Consistent marginals for the spin-3/2 Heisenberg sawtooth chain

Each cell n ∈ ℤ has spins aₙ and bₙ of length 3/2 (ħ = 1), and

H = Σₙ [aₙ·bₙ + bₙ·aₙ₊₁ + 2 aₙ·aₙ₊₁].

Bound the ground-state energy per cell, e, by requiring a cluster's density matrix to look translation invariant.

Gaps and percentages come from the printed, rounded numbers, unless stated otherwise.

On the consecutive sites a₁, b₁, a₂, b₂ (written a₁…b₂), sharing each term equally among its copies gives

K = (1/2) (a₁·b₁ + a₂·b₂) + b₁·a₂ + 2 a₁·a₂,

whose translates add up to H. The lowest sectors of K begin at −7.964 for total spin 1 (9 multiplets), −8.506 for 2 (11) and −8.9832 for 3 (10). So e ≥ −8.984 (bounds are verified and rounded outwards). Averaged over translations, the true state has the same reduced density matrix (marginal) on a₁b₁ and a₂b₂, and minimizing ⟨K⟩ under that condition raises the bound to −7.724. To see what matters, each row below requires one more operator to have the same mean on all its copies in the cluster. Each was picked for its gain and simplicity, from up to 13 tried at that step.

operator | copies' means in the previous optimal density matrix | e ≥ | part of the full gain so far
aₙ·bₙ | 2.06, −2.04 | −7.959 | 81%
(aₙ·bₙ)² | 2.05, 5.37 | −7.738 | 99%

The multipliers of these conditions add terms that cancel between translates. Rounded, they give the certificate

K′ = 0.9 a₁·b₁ + 0.1 a₂·b₂ + b₁·a₂ + 2 a₁·a₂ − 0.1 (a₁·b₁)² + 0.1 (a₂·b₂)².

The lowest sectors of K′ begin at −7.698 for total spin 1, −7.7401 for 2 and −7.570 for 3. So e ≥ −7.741. The last row's −7.738 uses the multipliers before rounding, and the full −7.724 uses all the conditions, in separate certificates.

On a₁…a₃, equal shares give −7.062, and equal marginals on a₁b₁a₂ and a₂b₂a₃ give −6.633.

operator | copies' means in the previous optimal density matrix | e ≥ | part of the full gain so far | lost if only this row is dropped (from unrounded values)
aₙ·bₙ | −2.26, 0.65 | −6.865 | 46% | 0.5%
{bₙ·aₙ, aₙ·aₙ₊₁} (anticommutator) | 4.73, 1.71 | −6.769 | 68% | 3%
(bₙ·aₙ₊₁)² | 3.83, 1.24 | −6.696 | 85% | 4%
(aₙ·bₙ)³ | −3.88, −7.33 | −6.685 | 88% | 2%
bₙ·aₙ₊₁ | −0.84, −1.39 | −6.654 | 95% | 6%
(bₙ·aₙ₊₁)³ | −5.74, −5.23 | −6.647 | 97% | 3%
{aₙ·bₙ, bₙ·aₙ₊₁} (anticommutator) | −2.06, −2.96 | −6.637 | 99% | 2%

Rounded, the multipliers of these conditions give

K″ = 0.403 a₁·b₁ + 0.597 a₂·b₂ + 0.776 b₁·a₂ + 0.224 b₂·a₃ + a₁·a₂ + a₂·a₃ + 0.024 {b₁·a₁, a₁·a₂} − 0.024 {b₂·a₂, a₂·a₃} + 0.022 (b₁·a₂)² − 0.022 (b₂·a₃)² + 0.017 (a₁·b₁)³ − 0.017 (a₂·b₂)³ − 0.024 (b₁·a₂)³ + 0.024 (b₂·a₃)³ + 0.014 {a₁·b₁, b₁·a₂} − 0.014 {a₂·b₂, b₂·a₃}.

The lowest sectors of K″ begin at −6.6481 for total spin ½, −6.643 for 3/2 and −6.636 for 5/2. So e ≥ −6.649. The last row's −6.637 uses the multipliers before rounding, and the full −6.633 uses all the conditions, in separate certificates.

Matrix-product states of bond dimension χ give e ≤ −6.055 (χ = 2), −6.265 (χ = 4), −6.329 (χ = 8), −6.348 (χ = 16) and −6.356 (χ = 32). The best product state found has −5.063, so the correlation energy is about 1.293. The table's three lower bounds impose no condition, equal means for the terms of H, and equal marginals. The gap from the third to −6.356 is given relative to the correlation energy.

best cluster tried of each length | states | no condition | terms of H | marginals | gap | time
a₁b₁a₂ | 64 | −8 | −8 | −8 | 127% | 0.5 s
a₁…b₂ | 256 | −8.984 | −7.959 | −7.724 | 106% | 0.2 s
a₁…a₃ | 1024 | −7.062 | −6.861 | −6.633 | 21% | 0.5 s
a₁…b₃ | 4096 | −7.815 | −6.861 | −6.619 | 20% | 1 s

Hence −6.619 ≤ e ≤ −6.356. The lower bound comes from the marginals on a₁…b₃, by a separate certificate that is not printed. On a₁…b₃, operators outside H close 48% of the gap left at −6.861.

uncertified mean | optimum on 4 spins | on 6 | trial state
aₙ·bₙ | −1.253 | −0.802 | −0.821
bₙ·aₙ₊₁ | −0.416 | −0.701 | −0.821
aₙ·aₙ₊₁ | −3.027 | −2.558 | −2.357
(aₙ·bₙ)² | 4.289 | 4.091 | 3.832

The optimum has entropy 2.32 bits on a₁…b₂ but 3.64 on a₁b₁, a drop that no translation-invariant state can have. On a₁…b₃ the drop is 0.39 bits.

With coefficient g on O = aₙ·aₙ₊₁, equal marginals within a₁…b₃ and freshly optimized trial states with χ ≤ 16 give:

g | e ≥ | e ≤ | product state | gap | ⟨O⟩ at the optimum | in the trial state
0.5 | −4.841 | −4.792 | −3.375 | 3.5% | 1.727 | 1.500
1 | −4.631 | −4.536 | −3.375 | 8.2% | −0.915 | −0.932
2 | −6.619 | −6.348 | −5.063 | 21% | −2.558 | −2.357
3 | −9.363 | −8.884 | −7.125 | 27% | −2.852 | −2.651
4 | −12.259 | −11.587 | −9.281 | 29% | −2.927 | −2.742